A few dressed operators in place of all of T1 and T2: 8 electrons in 8 orbitals of the cation FO[SiH2+] with its Si–H5 bond stretched to 1.65 Å

The cation FH₂OSi⁺ (SMILES FO[SiH2+]), with its Si–H5 bond stretched from 1.46 to 1.65 Å. It lies in the xy plane. We keep 8 electrons in 8 localized RHF/cc-pVDZ orbitals, and freeze the other 24. Filled in the mean field: 1 = sp(O), 2 = p(F), 3 = σ(Si–H5), 4 = pz(O). Empty: 5 = pz(Si), 6 = σ*(Si–H5), 7 = outer πz(O–Si), 8 = outer sp(O) − hybrid(Si). Outer orbitals lie beyond the valence shells.

H = Σ h_pq E_pq + ½ Σ (pq|rs)(E_pq E_rs − δ_qr E_ps), where E_pq = a_p†a_q + b_p†b_q, and a and b annihilate up and down electrons. Our bounds are for this finite model, defined by these rounded integrals, with h_pq = h_qp, (pq|rs) = (qp|rs) = (rs|pq) and all others zero. Repulsion integrals under 12 were replaced by their mean field. All energies are in millihartree.
h11 = −4265, h22 = −3497, h33 = −2572, h44 = −3940, h55 = −2421, h66 = −2112, h77 = −2381, h88 = −2337, h12 = −73, h13 = 58, h16 = −202, h18 = 555, h23 = 1, h28 = 9, h36 = −126, h38 = −15, h45 = 412, h47 = 524, h57 = −367, h68 = 252
(11|11) = 888, (11|22) = 335, (11|33) = 203, (11|44) = 678, (11|55) = 305, (11|66) = 233, (11|77) = 574, (11|88) = 688, (22|22) = 930, (22|33) = 163, (22|44) = 330, (22|55) = 195, (22|66) = 170, (22|77) = 295, (22|88) = 308, (33|33) = 548, (33|44) = 223, (33|55) = 321, (33|66) = 499, (33|77) = 241, (33|88) = 220, (44|44) = 709, (44|55) = 332, (44|66) = 245, (44|77) = 582, (44|88) = 551, (55|55) = 368, (55|66) = 309, (55|77) = 321, (55|88) = 289, (66|66) = 505, (66|77) = 253, (66|88) = 241, (77|77) = 513, (77|88) = 486, (88|88) = 582
(14|14) = 69, (16|16) = 18, (17|17) = 33, (18|18) = 157, (35|35) = 30, (36|36) = 123, (45|45) = 56, (47|47) = 127, (48|48) = 20, (56|56) = 22, (57|57) = 49, (68|68) = 26, (78|78) = 38
(11|13) = −13, (11|16) = 92, (11|18) = −224, (11|28) = 13, (11|36) = 32, (11|45) = −137, (11|47) = −179, (11|57) = 129, (11|68) = −86, (22|16) = 20, (22|18) = −20, (22|28) = −34, (22|36) = 16, (22|45) = −44, (22|47) = −22, (22|57) = 36, (22|68) = −21, (33|13) = 13, (33|16) = −28, (33|36) = −45, (33|38) = 15, (33|45) = 26, (33|57) = −32, (33|68) = 54, (44|13) = −14, (44|16) = 56, (44|18) = −151, (44|36) = 38, (44|45) = −130, (44|47) = −157, (44|57) = 128, (44|68) = −66, (55|18) = −27, (55|36) = 53, (55|45) = 12, (55|47) = −22, (66|16) = −25, (66|18) = −14, (66|36) = −79, (66|45) = 18, (66|57) = −18, (66|68) = 50, (77|16) = 43, (77|18) = −125, (77|36) = 35, (77|45) = −91, (77|47) = −120, (77|57) = 96, (77|68) = −50, (88|16) = 62, (88|18) = −146, (88|36) = 27, (88|45) = −94, (88|47) = −122, (88|57) = 93, (88|68) = −62
(13|36) = −13, (14|15) = −26, (14|17) = −35, (14|48) = −12, (14|78) = 46, (15|17) = 16, (15|78) = −17, (16|18) = −39, (16|45) = −23, (16|47) = −30, (16|57) = 18, (16|68) = −15, (17|48) = 22, (17|78) = −21, (18|45) = 56, (18|47) = 105, (18|57) = −50, (18|68) = 32, (35|37) = −13, (35|56) = 23, (36|38) = 19, (36|68) = −26, (45|47) = 67, (45|57) = −39, (45|68) = 20, (47|57) = −50, (47|68) = 24, (57|68) = −24

Can we bound the energy E of the lowest singlet to within 2 with a few well-chosen sums of cubic operators? The variational 2-RDM (two-electron reduced density matrix) lower bound, or bootstrap, is a semidefinite program. Its unknowns are the one- and two-body moments (expectation values), and it minimizes ⟨H⟩ under conditions that the true state meets. The moments that it finds, the minimizer, need not be those of any state. They can be taken real, and averaged over spin rotations and the changes of orbitals' signs that leave H unchanged. We start with the sum rules ⟨N⟩ = 8, ⟨E_pq N⟩ = 8⟨E_pq⟩ and ⟨S²⟩ = 0, and with ⟨O†O⟩ ≥ 0 for every O that removes two electrons (the P condition), adds two (Q) or moves one (G). The three-index conditions T1 and T2 are large, so we impose them only on a few chosen operators, such as eigenvectors of their matrices at the current minimizer. Each can give a separate inequality, or a row of a small matrix, which covers their combinations too. At each step we try further conditions, shortlist them by their results, and from that list keep the cheapest that meets the target, or else the cheapest that gains at least two thirds as much as the best.

For orbital 1, say, α1 = a1†a1, β1 = b1†b1, α1′ = 1 − α1, n1 = E11, m1 = 2 − n1, S1 is its spin, and z1 and d1 project on zero and double occupation. A configuration lists the number of electrons in each orbital. The upper bound comes from a truncated configuration-interaction (CI) trial state, here CISDT (up to three electrons moved from 22220000), at −17939.61. Its main configurations, with their weights rounded down, are 22220000 96.8%, 22020200 1.1%, 22202000 0.30%, 12210011 0.29%, 22201010 0.26%, 12211001 0.20%. We build several such states with the help of full CI, which is affordable here, and pick one with a small error. Full CI also guides the search, by showing how much is left to gain. Numbers are computed in floating point unless they are called proved. Proved bounds are rounded outwards. Unproved energies and gains can be off by 1 in their last digit, as we round them so that they add up. Working uses the printed numbers, an expectation value given without working uses the unrounded moments, and a 0 may be a small number rounded.

Step 1. P, Q and G give −17944.48, which leaves a gap of 4.87. We show a few of the moments, rounded, in units of 10⁻⁴. We mostly pick ones that differ a lot from the trial state's, or that a test below depends on.
moment | meaning | trial state | minimizer
m3m4 | holes in σ(Si–H5) times holes in pz(O) | 1 | 269
m3n5 | holes in σ(Si–H5) times electrons in pz(Si) | 34 | 244
m3n6 | holes in σ(Si–H5) times electrons in σ*(Si–H5) | 463 | 554
m4n6 | holes in pz(O) times electrons in σ*(Si–H5) | 17 | 218
n5n6 | electrons in pz(Si) times electrons in σ*(Si–H5) | 11 | 181
E81² | a pair from sp(O) to orbital 8 | −900 | −1059
E61E54 | electrons from sp(O) to σ*(Si–H5) and from pz(O) to pz(Si) | 600 | 1135
Against the trial state, the minimizer changes the terms of H that move no electrons by +8.1. Among the others, it saves most on moving a pair from sp(O) to orbital 8 (−2.5), then two electrons from sp(O) and pz(O) to pz(Si) and σ*(Si–H5) (−2.5), then two electrons from sp(O) and pz(O) to outer πz(O–Si) and orbital 8 (−2.1).
With K = n5 + n6 + n7 + n8 electrons excited, ⟨K(K − 1)⟩/⟨K⟩ would be 1 for double excitations alone. It is 0.97 in the trial state and 2.12 in the minimizer, whose excitations come in larger bunches.

Erdahl's T1 condition is ⟨O†O + OO†⟩ ≥ 0 for any sum O of products of three annihilators. The three-body terms cancel. T2 is like T1, but for products of a creator followed by two annihilators.
We count one eigenvector for each spin multiplet, and mark the quartets with a star. T1's lowest eigenvalues are −49, −29, −26, −26, −22, −22, −20, −18, −18, −15, −15, −14*, −13, −13. T2's lowest eigenvalues are −102, −83, −76, −67, −58, −55, −49, −48, −45, −41, −40, −40, −38, −38. The lowest eigenvector of T2 begins 0.45 a3†b6a3 + 0.44 b3†b6b3 − 0.36 a6†b6a6 − 0.25 b1†b6b1 − 0.25 a6†b5a5. These terms carry 65% of its weight, and on their own give ⟨O†O + OO†⟩ = 4104, so the small terms are what makes it negative.

To find the numbered tests, we scan thousands of simple three-index inequalities at the minimizer, and pick a few that it breaks, favouring short ones with a large estimated gain.

(1) This tests the amplitude for moving an electron from σ*(Si–H5) to orbital 8 with the T1 operators u = a3a5a6, v = a3a6a7 and w = a3a5a8, writing (u,v) for ⟨u†v + vu†⟩.
(u,u) = ⟨α3α5α6 + α3′α5′α6′⟩ = ⟨½ m3 − ¼ m3n5 − ¼ m3n6 + ¼ n5n6 + ⅓ S3·S5 + ⅓ S3·S6 + ⅓ S5·S6⟩ = ½(302) − ¼(244) − ¼(554) + ¼(181) + ⅓(0) + ⅓(1) + ⅓(3) ≈ −1.9, which is already impossible
(v,v) = ⟨α3α6α7 + α3′α6′α7′⟩ = ⟨½ m3 − ¼ m3n6 − ¼ m3n7 + ¼ n6n7 + ⅓ S3·S6 + ⅓ S3·S7 + ⅓ S6·S7⟩ = ½(302) − ¼(554) − ¼(129) + ¼(108) + ⅓(1) + ⅓(1) + ⅓(3) ≈ 8.9
(w,w) = ⟨α3α5α8 + α3′α5′α8′⟩ = ⟨½ m3 − ¼ m3n5 − ¼ m3n8 + ¼ n5n8 + ⅓ S3·S5 + ⅓ S3·S8 + ⅓ S5·S8⟩ = ½(302) − ¼(244) − ¼(96) + ¼(67) + ⅓(0) + ⅓(−1) + ⅓(3) ≈ 83
(u,v) = ⟨a7†a5α3′ − a7†a5α6⟩ = ⟨⅙ E75m3 − ⅙ E75n6 + ⅙ E73E35 + ⅙ E65E76⟩ = ⅙(95) − ⅙(111) + ⅙(47) + ⅙(−61) = −5
(u,w) = ⟨−a8†a6α3′ + a8†a6α5⟩ = ⟨−⅙ E86m3 + ⅙ E86n5 − ⅙ E83E36 − ⅙ E56E85⟩ = −⅙(−14) + ⅙(−62) − ⅙(−4) − ⅙(48) ≈ −15.3
(v,w) = ⟨a5†a8†a7a6⟩ = ⟨⅙ E56E87 − ⅙ E86E57⟩ = ⅙(25) − ⅙(−23) = 8
For O = 6u + 2v + w, (O,O) = 36(−1.9) + 4(8.9) + 83 + 24(−5) + 12(−15.3) + 4(8) ≈ −221, which is impossible. The trial state gives 71. Mixing in 221/292 ≈ 76% of the trial state would repair it, so alone it can close at most that much of the gap.

T2′ extends T2 by letting each of its two squares add its own single annihilators, on any of the same orbitals, to O. Three sets in braces give the orbitals for each of O's three factors. Eigenvectors halfway to the trial state are taken at the mean of its moments and the minimizer's. Hastings's perturbative operators are [T, a_p] for empty p and [T†, a_p] for filled p, where T = ½ Σ (pi|qj) E_pi E_qj/(ε_i + ε_j − ε_p − ε_q), over filled i, j and empty p, q, has the double excitations of first-order perturbation theory, and ε is the diagonal of the Fock matrix.
A condition's cost is its number of Lagrange multipliers: one for an equation or inequality, and r(r + 1)/2 for each spin block with r rows, which makes 6304 for P, Q and G. Its gain is the rise in the bound when we add it and solve again.
condition | cost | gain
lowest T1 eigenvector | 1 | 0.17
lowest T2 eigenvector | 1 | 0.32
(1) alone | 1 | 0.24
12 lowest T1 eigenvectors as separate inequalities | 12 | 0.85
12 lowest T2 eigenvectors as separate inequalities | 12 | 0.41
24 lowest T2 eigenvectors as separate inequalities | 24 | 0.46
12 lowest T1 eigenvectors halfway to the trial state as one matrix | 58 | 1.58
12 lowest T1 eigenvectors as one matrix | 67 | 1.05
12 lowest T2 eigenvectors as one matrix | 78 | 0.49
T2 on {4,5,7}†{3}{1,6,8} | 216 | 0.15
T2′ on the perturbative operators | 276 | 0.28
T2′ on the commutators [H, a_p] | 300 | 0.00
We keep the 12 lowest T1 eigenvectors halfway to the trial state as one matrix, and the gap falls to 3.29.

Step 2.
moment | meaning | trial state | minimizer
d6 | σ*(Si–H5) doubly occupied | 116 | 133
m3m4 | holes in σ(Si–H5) times holes in pz(O) | 1 | 100
m3n7 | holes in σ(Si–H5) times electrons in outer πz(O–Si) | 2 | 87
E81E16 | electrons from sp(O) to orbital 8 and from σ*(Si–H5) to sp(O) | −71 | −79
E81E74 | electrons from sp(O) to orbital 8 and from pz(O) to outer πz(O–Si) | −1021 | −1103
⟨K(K − 1)⟩/⟨K⟩ is 1.53, against 0.97 in the trial state.

T1's lowest eigenvalues are −16, −13, −13, −11, −11, −9.6, −9.5, −8.7, −7.7, −7.2*, −6.8, −6.0*, −5.9, −5.6. T2's lowest eigenvalues are −36, −33, −22, −21, −20, −20, −18, −17, −17, −17, −16, −16, −15, −15. The lowest eigenvector of T2 begins 0.40 a6†b6a6 − 0.39 a3†b6a3 − 0.39 b3†b6b3 + 0.31 b1†b6b1 + 0.26 a1†b6a1. These terms carry 63% of its weight, and on their own give ⟨O†O + OO†⟩ = 569.

(2) This tests the amplitude for moving an electron from σ*(Si–H5) to orbital 8 with the T2 operators u = b6†a6a8, v = b1†a1a6 and w = b6†a1a6.
(u,u) = ⟨α6β6′α8 + α6′β6α8′⟩ = ⟨½ n6 − d6 + ⅔ S6·S8⟩ = ½(285) − 133 + ⅔(−8) ≈ 4.2
(v,v) = ⟨α1β1′α6 + α1′β1α6′⟩ = ⟨½ m1 − z1 + ⅔ S1·S6⟩ = ½(144) − 39 + ⅔(−8) ≈ 27.7
(w,w) = ⟨α1α6β6′ + α1′α6′β6⟩ = ⟨½ n6 − d6 + ⅔ S1·S6⟩ = ½(285) − 133 + ⅔(−8) ≈ 4.2
(u,v) = ⟨a8†b1†b6a1⟩ = ⟨−⅙ E86m1 + ⅓ E81E16⟩ = −⅙(−68) + ⅓(−79) = −15
(u,w) = ⟨−a8†a1α6 + a8†a1β6⟩ = ⟨⅙ E81n6 + ⅓ E61E86⟩ = ⅙(−2) + ⅓(−5) = −2
(v,w) = ⟨b6†b1α1′ − b6†b1α6⟩ = ⟨−½ E61n6 + ½ E61m1⟩ = −½(8) + ½(10) = 1
For O = 4u + 2v + w, (O,O) = 16(4.2) + 4(27.7) + 4.2 + 16(−15) + 8(−2) + 4(1) ≈ −70, which is impossible. The trial state gives 21.8. So alone it can close at most 70/91.8 ≈ 76% of the gap.

To search for good orbitals for a type of condition, we estimate the gains of many choices, solve with up to three of the most promising, and list the best. Other candidates may just take the orbitals of a numbered test. In all we solve with 11 conditions, and list 10.
condition | cost | gain
lowest T2 eigenvector | 1 | 0.10
(2) alone | 1 | 0.02
12 lowest T1 eigenvectors as separate inequalities | 12 | 0.24
12 lowest T2 eigenvectors as separate inequalities | 12 | 0.25
24 lowest T1 eigenvectors as separate inequalities | 24 | 0.26
12 lowest T1 eigenvectors as one matrix | 58 | 0.35
12 lowest T2 eigenvectors as one matrix | 78 | 0.30
12 lowest T1 eigenvectors in one matrix with those kept | 220 | 0.47
24 lowest T2 eigenvectors as one matrix | 220 | 0.42
T1 on {1,3}{3,6}{4,5,7} | 276 | 0.11
We keep the 12 lowest T1 eigenvectors as one matrix, and the gap falls to 2.94.

Step 3. The unit is now 10⁻⁵.
moment | meaning | trial state | minimizer
m3m4 | holes in σ(Si–H5) times holes in pz(O) | 8 | 906
m4n5 | holes in pz(O) times electrons in pz(Si) | 2305 | 2994
m4n6 | holes in pz(O) times electrons in σ*(Si–H5) | 171 | 902
m4n7 | holes in pz(O) times electrons in outer πz(O–Si) | 1628 | 1800
E81E74 | electrons from sp(O) to orbital 8 and from pz(O) to outer πz(O–Si) | −10208 | −11146
⟨K(K − 1)⟩/⟨K⟩ is 1.36, against 0.97 in the trial state.

T1's lowest eigenvalues are −68, −62, −58, −48, −44, −41, −37, −37, −32*, −31, −30, −29, −27, −26*. T2's lowest eigenvalues are −170, −123, −122, −104, −94, −87, −87, −83, −81, −76, −75, −74, −72, −72. The lowest eigenvector of T2 begins 0.40 b3†b6b3 + 0.39 a3†b6a3 − 0.32 a6†b6a6 + 0.25 b4†b7b1 − 0.23 a6†b5a5. These terms carry 53% of its weight, and on their own give ⟨O†O + OO†⟩ = 61799.

(3) This tests a diagonal element of T1 on pz(O), pz(Si) and outer πz(O–Si), with u = a4a5a7.
(u,u) = ⟨α4α5α7 + α4′α5′α7′⟩ = ⟨½ m4 − ¼ m4n5 − ¼ m4n7 + ¼ n5n7 + ⅓ S4·S5 + ⅓ S4·S7 + ⅓ S5·S7⟩ = ½(2774) − ¼(2994) − ¼(1800) + ¼(449) + ⅓(−443) + ⅓(−259) + ⅓(−240) = −13.25, which is impossible. The trial state gives 13.9. So alone it can close at most 13.25/27.15 ≈ 49% of the gap.

We solve with 11 conditions, and list 10.
condition | cost | gain
(3) alone | 1 | 0.00
12 lowest T1 eigenvectors as separate inequalities | 12 | 0.13
12 lowest T2 eigenvectors as separate inequalities | 12 | 0.18
24 lowest T2 eigenvectors as separate inequalities | 24 | 0.20
12 lowest T2 eigenvectors halfway to the trial state as one matrix | 58 | 0.41
12 lowest T1 eigenvectors as one matrix | 67 | 0.21
12 lowest T2 eigenvectors as one matrix | 78 | 0.26
24 lowest T1 eigenvectors as one matrix | 192 | 0.37
T2 on {1,6,8}†{4,5}{4,5,7} | 345 | 0.02
12 lowest T1 eigenvectors in one matrix with those kept | 511 | 0.41
We keep the 12 lowest T2 eigenvectors halfway to the trial state as one matrix, and the gap falls to 2.53.

Step 4.
moment | meaning | trial state | minimizer
n5 | electrons in pz(Si) | 1587 | 2018
z3 | σ(Si–H5) empty | 1250 | 1425
m1m3 | holes in sp(O) times holes in σ(Si–H5) | 2 | 295
S3·S5 | spin correlation of σ(Si–H5) and pz(Si) | 0 | −17
E81E74 | electrons from sp(O) to orbital 8 and from pz(O) to outer πz(O–Si) | −10208 | −10991
Against the trial state, the minimizer changes the terms of H that move no electrons by +6.14. Among the others, it saves most on moving two electrons from sp(O) and pz(O) to outer πz(O–Si) and orbital 8 (−1.73), then a pair from σ(Si–H5) to σ*(Si–H5) (−1.62), then a pair from sp(O) to orbital 8 (−1.01).
⟨K(K − 1)⟩/⟨K⟩ is 1.12, against 0.97 in the trial state.

T1's lowest eigenvalues are −77, −49, −46, −45, −44*, −38, −38, −35, −32, −31, −30*, −28, −27*, −25. T2's lowest eigenvalues are −105, −100, −99, −82, −79, −75, −72, −68, −66, −60, −59, −58, −56, −55*. The lowest eigenvector of T2 begins 0.36 a4†b4a1 − 0.31 b3†b5b4 − 0.28 a7†a8b4 + 0.28 b4†b4b1 − 0.25 b3†b7b4. These terms carry 44% of its weight, and on their own give ⟨O†O + OO†⟩ = 7759.

(4) This tests the amplitude for moving an electron from σ(Si–H5) to σ*(Si–H5) with the T2 operators u = b3†a3a5, v = b5†a3a6 and w = b6†a3a5.
(u,u) = ⟨α3β3′α5 + α3′β3α5′⟩ = ⟨½ m3 − z3 + ⅔ S3·S5⟩ = −2, which is already impossible
(v,v) = ⟨α3β5′α6 + α3′β5α6′⟩ = ⟨½ n6 + ¼ m3n5 − ¼ m3n6 − ¼ n5n6 + ⅓ S3·S5 + ⅓ S3·S6 + ⅓ S5·S6⟩ = 196
(w,w) = ⟨α3α5β6′ + α3′α5′β6⟩ = ⟨½ n5 − ¼ m3n5 + ¼ m3n6 − ¼ n5n6 + ⅓ S3·S5 + ⅓ S3·S6 + ⅓ S5·S6⟩ = 2119
(u,v) = ⟨−a5†b5†b3a6⟩ = ⟨−½ E53E56⟩ = −3
(u,w) = ⟨b6†b3α3′ − b6†b3α5⟩ = ⟨½ E63m3 − ⅓ E63n5 − ⅙ E53E65⟩ = 132
(v,w) = ⟨−a6†b6†b5a5⟩ = ⟨−½ E65²⟩ = −334
For O = 12u − v − w, (O,O) = 144(−2) + 196 + 2119 − 24(−3) − 24(132) + 2(−334) = −1737, which is impossible. The trial state gives 777. So alone it can close at most 1737/2514 ≈ 69% of the gap.

We solve with 11 conditions, and list 10.
condition | cost | gain
lowest T1 eigenvector | 1 | 0.02
(4) alone | 1 | 0.01
12 lowest T1 eigenvectors as separate inequalities | 12 | 0.09
12 lowest T2 eigenvectors as separate inequalities | 12 | 0.13
12 lowest T1 eigenvectors as one matrix | 58 | 0.18
12 lowest T2 eigenvectors as one matrix | 78 | 0.16
T1 on {3}{5,7}{1,3,6,8} | 126 | 0.04
24 lowest T2 eigenvectors as one matrix | 220 | 0.25
12 lowest T2 eigenvectors in one matrix with those kept | 256 | 0.21
12 lowest T1 eigenvectors in one matrix with those kept | 486 | 0.28
We keep the 24 lowest T2 eigenvectors as one matrix, and the gap falls to 2.28.

Step 5.
moment | meaning | trial state | minimizer
m4 | holes in pz(O) | 2409 | 2730
n5 | electrons in pz(Si) | 1587 | 1875
m1n8 | holes in sp(O) times electrons in orbital 8 | 1448 | 1602
m3n8 | holes in σ(Si–H5) times electrons in orbital 8 | 29 | 216
E81E74 | electrons from sp(O) to orbital 8 and from pz(O) to outer πz(O–Si) | −10208 | −10955

T1's lowest eigenvalues are −39, −33, −29, −27, −25*, −23, −22, −20, −18, −18*, −16, −15*, −13, −12. T2's lowest eigenvalues are −52, −43, −42, −42, −41, −38, −38, −38, −37, −35, −35*, −33*, −33*, −33. The lowest eigenvector of T2 begins 0.37 b6†b8b1 − 0.31 a6†a8b6 + 0.24 a6†a8b1 − 0.24 a8†b8a8 − 0.23 a8†a8b6. These terms carry 40% of its weight, and on their own give ⟨O†O + OO†⟩ = 74.

(5) This tests the amplitude for moving two electrons from pz(O) and outer πz(O–Si) to sp(O) and orbital 8 with the T1 operators u = a1b3a8, v = a1b3a6 and w = b3a4a7.
(u,u) = ⟨α1β3α8 + α1′β3′α8′⟩ = ⟨½ n8 + ¼ m1m3 − ¼ m1n8 − ¼ m3n8 − ⅓ S1·S3 + ⅓ S1·S8 − ⅓ S3·S8⟩ = −10, which is already impossible
(v,v) = ⟨α1β3α6 + α1′β3′α6′⟩ = ⟨½ n6 + ¼ m1m3 − ¼ m1n6 − ¼ m3n6 − ⅓ S1·S3 + ⅓ S1·S6 − ⅓ S3·S6⟩ = 17
(w,w) = ⟨β3α4α7 + β3′α4′α7′⟩ = ⟨½ n7 + ¼ m3m4 − ¼ m3n7 − ¼ m4n7 − ⅓ S3·S4 − ⅓ S3·S7 + ⅓ S4·S7⟩ = 52
(u,v) = ⟨a8†a6 − a8†a6α1′ − a8†a6β3′⟩ = ⟨½ E86 − ⅙ E86m1 − ⅓ E86m3 − ⅙ E81E16 + ⅙ E83E36⟩ = −11
(u,w) = ⟨−a1†a8†a7a4⟩ = ⟨−⅙ E14E87 + ⅙ E84E17⟩ = 16
(v,w) = ⟨−a4†a7†a6a1⟩ = ⟨−⅙ E41E76 + ⅙ E71E46⟩ = 6
For O = 2u + v − w, (O,O) = 4(−10) + 17 + 52 + 4(−11) − 4(16) − 2(6) = −91, which is impossible. The trial state gives 23.4. So alone it can close at most 91/114.4 ≈ 80% of the gap.

We solve with 11 conditions, and list 10.
condition | cost | gain
(5) alone | 1 | 0.01
12 lowest T1 eigenvectors as separate inequalities | 12 | 0.11
12 lowest T2 eigenvectors as separate inequalities | 12 | 0.09
24 lowest T1 eigenvectors as separate inequalities | 24 | 0.12
12 lowest T2 eigenvectors halfway to the trial state as one matrix | 46 | 0.12
12 lowest T1 eigenvectors as one matrix | 51 | 0.15
12 lowest T2 eigenvectors as one matrix | 58 | 0.13
T1 on {3}{1,6,8}{4,5,7} | 216 | 0.08
12 lowest T1 eigenvectors in one matrix with those kept | 463 | 0.21
12 lowest T2 eigenvectors in one matrix with those kept | 856 | 0.33
We keep the 12 lowest T2 eigenvectors in one matrix with those kept, and the gap falls to 1.95.

These five additions cost 1250, and meet the target. Leaving out each addition in turn would lose 0.17, 0.00, 0.00, 0.00 and 0.33. So step 4's addition, the costliest that the target can spare, could now be dropped, which would save 220 and leave a gap of 1.95. For comparison, P, Q and G would leave 2.06 with all of T1 at a cost of 15792, or 1.19 with all of T2′ at a cost of 164856.

For the conditions that we kept, the Lagrange multipliers write H as a constant plus terms with nonnegative expectation values (a sum-of-squares certificate, too long to print). Rounding them and the trial state, checking in exact arithmetic and rounding the result outwards proves −17941.56 ≤ E ≤ −17939.60.
Evaluating the certificate in the trial state shows where the remaining gap is, rounded so as to add up: 0.19 in P, 0.09 in Q, 0.93 in G, 0.09 in step 1's addition and 0.65 in step 5's addition. The other conditions have under 0.01 each. Full CI gives −17940.71, so 1.10 of the gap is the trial state's own error.